Kerr modes with pair hopping on a star with three arms

The a are boson annihilation operators, with no limit on the numbers n = a†a. Enclose the lowest eigenvalue E₀ of
  (a) H = 2a₁†a₁ − 2a₂†a₂ − 2a₃†a₃ − 2a₄†a₄ + 8a₁†²a₁² + 9a₂†²a₂² + 9a₃†²a₃² + 9a₄†²a₄² − (2a₁² + 12a₂² + 12a₃² + 12a₄² + 2a₂†²a₁² + 2a₃†²a₁² + 2a₄†²a₁² + h.c.)
  (b) H = −4a₂†a₂ − 4a₃†a₃ − 4a₄†a₄ + 6a₁†²a₁² + 5a₂†²a₂² + 5a₃†²a₃² + 5a₄†²a₄² − (8a₁² + 8a₂² + 8a₃² + 8a₄² + a₂†²a₁² + a₃†²a₁² + a₄†²a₁² + h.c.)
  (c) H = −8a₁†a₁ + 2a₂†a₂ − 4a₃†a₃ − 4a₄†a₄ + 7a₁†²a₁² + 7a₂†²a₂² + 9a₃†²a₃² + 9a₄†²a₄² − (12a₁² + 6a₂² + 12a₃² + 12a₄² + a₂†²a₁² + 2a₃†²a₁² + 2a₄†²a₁² + h.c.)
  (d) H = −4a₁†a₁ − 8a₂†a₂ − 8a₃†a₃ − 8a₄†a₄ + 7a₁†²a₁² + 7a₂†²a₂² + 7a₃†²a₃² + 7a₄†²a₄² − (12a₁² + 12a₂² + 12a₃² + 12a₄² + 2a₂†²a₁² + 2a₃†²a₁² + 2a₄†²a₁² + h.c.)

Bounds are rounded outwards (lower ones down, upper ones up). Percentages come from the rounded numbers as printed.

(a) With |A|² = A†A, put each term that changes the n's into a square:
  2|a₁² − a₂²|² = 2a₁†²a₁² + 2a₂†²a₂² − (2a₂†²a₁² + h.c.)
  (1/6)|4a₁² − 3a₃²|² = (8/3)a₁†²a₁² + (3/2)a₃†²a₃² − (2a₃†²a₁² + h.c.)
  2|a₁² − a₄²|² = 2a₁†²a₁² + 2a₄†²a₄² − (2a₄†²a₁² + h.c.)
  (1/3)|−3 + 2a₁²|² = 3 + (4/3)a₁†²a₁² − (2a₁² + h.c.)
  6|−2 + a₂²|² = 24 + 6a₂†²a₂² − (12a₂² + h.c.)
  (3/7)|−7 + 4a₃²|² = 21 + (48/7)a₃†²a₃² − (12a₃² + h.c.)
  6|−2 + a₄²|² = 24 + 6a₄†²a₄² − (12a₄² + h.c.)
Since a†²a² = n(n − 1), what is left is −72 and a function of each whole number n:
  2n₁ ≥ 0, at n₁ = 0
  n₂(n₂ − 1) − 2n₂ ≥ −2, at n₂ = 1
  (9/14)n₃(n₃ − 1) − 2n₃ ≥ −19/7, at n₃ = 2
  n₄(n₄ − 1) − 2n₄ ≥ −2, at n₄ = 1
The squares are nonnegative, so adding all this gives E₀ ≥ −551/7 ≥ −78.7143.

For an upper bound, take coherent states with α = (1.2, 1.4, 1.4, 1.4), which replace each a and a† by its α. Then ⟨H⟩ = 2·1.44 − 2·1.96 − 2·1.96 − 2·1.96 + 8·2.0736 + 9·3.8416 + 9·3.8416 + 9·3.8416 − 4·1.44 − 24·1.96 − 24·1.96 − 24·1.96 − 4·2.8224 − 4·2.8224 − 4·2.8224 = −69.3168.

Hence −78.7143 ≤ E₀ ≤ −69.3168, a gap of 14% of the trial energy's depth below the vacuum (at 0).

(b) Take
  |a₁² − a₂²|² = a₁†²a₁² + a₂†²a₂² − (a₂†²a₁² + h.c.)
  |a₁² − a₃²|² = a₁†²a₁² + a₃†²a₃² − (a₃†²a₁² + h.c.)
  |a₁² − a₄²|² = a₁†²a₁² + a₄†²a₄² − (a₄†²a₁² + h.c.)
  (1/3)|−8 + 3a₁²|² = 64/3 + 3a₁†²a₁² − (8a₁² + h.c.)
  (4/5)|−5 + 2a₂²|² = 20 + (16/5)a₂†²a₂² − (8a₂² + h.c.)
  (4/5)|−5 + 2a₃²|² = 20 + (16/5)a₃†²a₃² − (8a₃² + h.c.)
  (4/5)|−5 + 2a₄²|² = 20 + (16/5)a₄†²a₄² − (8a₄² + h.c.)
What is left is −244/3 and
  nothing on site 1
  (4/5)n₂(n₂ − 1) − 4n₂ ≥ −36/5, at n₂ = 3
  (4/5)n₃(n₃ − 1) − 4n₃ ≥ −36/5, at n₃ = 3
  (4/5)n₄(n₄ − 1) − 4n₄ ≥ −36/5, at n₄ = 3
So E₀ ≥ −1544/15 ≥ −102.9334.

For an upper bound, take coherent states with α = (1.5, 1.5, 1.5, 1.5). Then ⟨H⟩ = −4·2.25 − 4·2.25 − 4·2.25 + 6·5.0625 + 5·5.0625 + 5·5.0625 + 5·5.0625 − 16·2.25 − 16·2.25 − 16·2.25 − 16·2.25 − 2·5.0625 − 2·5.0625 − 2·5.0625 = −95.0625.

Hence −102.9334 ≤ E₀ ≤ −95.0625, a gap of 8.3% of the trial energy's depth below the vacuum (at 0).

(c) Take
  (1/10)|2a₁² − 5a₂²|² = (2/5)a₁†²a₁² + (5/2)a₂†²a₂² − (a₂†²a₁² + h.c.)
  (2/15)|3a₁² − 5a₃²|² = (6/5)a₁†²a₁² + (10/3)a₃†²a₃² − (2a₃†²a₁² + h.c.)
  (2/15)|3a₁² − 5a₄²|² = (6/5)a₁†²a₁² + (10/3)a₄†²a₄² − (2a₄†²a₁² + h.c.)
  3|−4 + a₁²|² = 48 + 3a₁†²a₁² − (12a₁² + h.c.)
  (1/2)|−4 + 3a₂²|² = 8 + (9/2)a₂†²a₂² − (6a₂² + h.c.)
  (6/5)|−5 + 2a₃²|² = 30 + (24/5)a₃†²a₃² − (12a₃² + h.c.)
  (6/5)|−5 + 2a₄²|² = 30 + (24/5)a₄†²a₄² − (12a₄² + h.c.)
What is left is −116 and
  (6/5)n₁(n₁ − 1) − 8n₁ ≥ −88/5, at n₁ = 4
  2n₂ ≥ 0, at n₂ = 0
  (13/15)n₃(n₃ − 1) − 4n₃ ≥ −34/5, at n₃ = 3
  (13/15)n₄(n₄ − 1) − 4n₄ ≥ −34/5, at n₄ = 3
So E₀ ≥ −736/5 = −147.2.

For an upper bound, take coherent states with α = (2, 1, 1.5, 1.5). Then ⟨H⟩ = −8·4 + 2 − 4·2.25 − 4·2.25 + 7·16 + 7 + 9·5.0625 + 9·5.0625 − 24·4 − 12 − 24·2.25 − 24·2.25 − 2·4 − 4·9 − 4·9 = −133.875.

Hence −147.2 ≤ E₀ ≤ −133.875, a gap of 10% of the trial energy's depth below the vacuum (at 0).

(d) Take
  (1/3)|2a₁² − 3a₂²|² = (4/3)a₁†²a₁² + 3a₂†²a₂² − (2a₂†²a₁² + h.c.)
  (1/3)|2a₁² − 3a₃²|² = (4/3)a₁†²a₁² + 3a₃†²a₃² − (2a₃†²a₁² + h.c.)
  (1/6)|3a₁² − 4a₄²|² = (3/2)a₁†²a₁² + (8/3)a₄†²a₄² − (2a₄†²a₁² + h.c.)
  (12/5)|−5 + a₁²|² = 60 + (12/5)a₁†²a₁² − (12a₁² + h.c.)
  3|−4 + a₂²|² = 48 + 3a₂†²a₂² − (12a₂² + h.c.)
  3|−4 + a₃²|² = 48 + 3a₃†²a₃² − (12a₃² + h.c.)
  3|−4 + a₄²|² = 48 + 3a₄†²a₄² − (12a₄² + h.c.)
What is left is −204 and
  (13/30)n₁(n₁ − 1) − 4n₁ ≥ −34/3, at n₁ = 5
  n₂(n₂ − 1) − 8n₂ ≥ −20, at n₂ = 4
  n₃(n₃ − 1) − 8n₃ ≥ −20, at n₃ = 4
  (4/3)n₄(n₄ − 1) − 8n₄ ≥ −16, at n₄ = 3
So E₀ ≥ −814/3 ≥ −271.3334.

For an upper bound, take coherent states with α = (2.2, 2, 2, 2). Then ⟨H⟩ = −4·4.84 − 8·4 − 8·4 − 8·4 + 7·23.4256 + 7·16 + 7·16 + 7·16 − 24·4.84 − 24·4 − 24·4 − 24·4 − 4·19.36 − 4·19.36 − 4·19.36 = −251.8608.

Hence −271.3334 ≤ E₀ ≤ −251.8608, a gap of 7.7% of the trial energy's depth below the vacuum (at 0).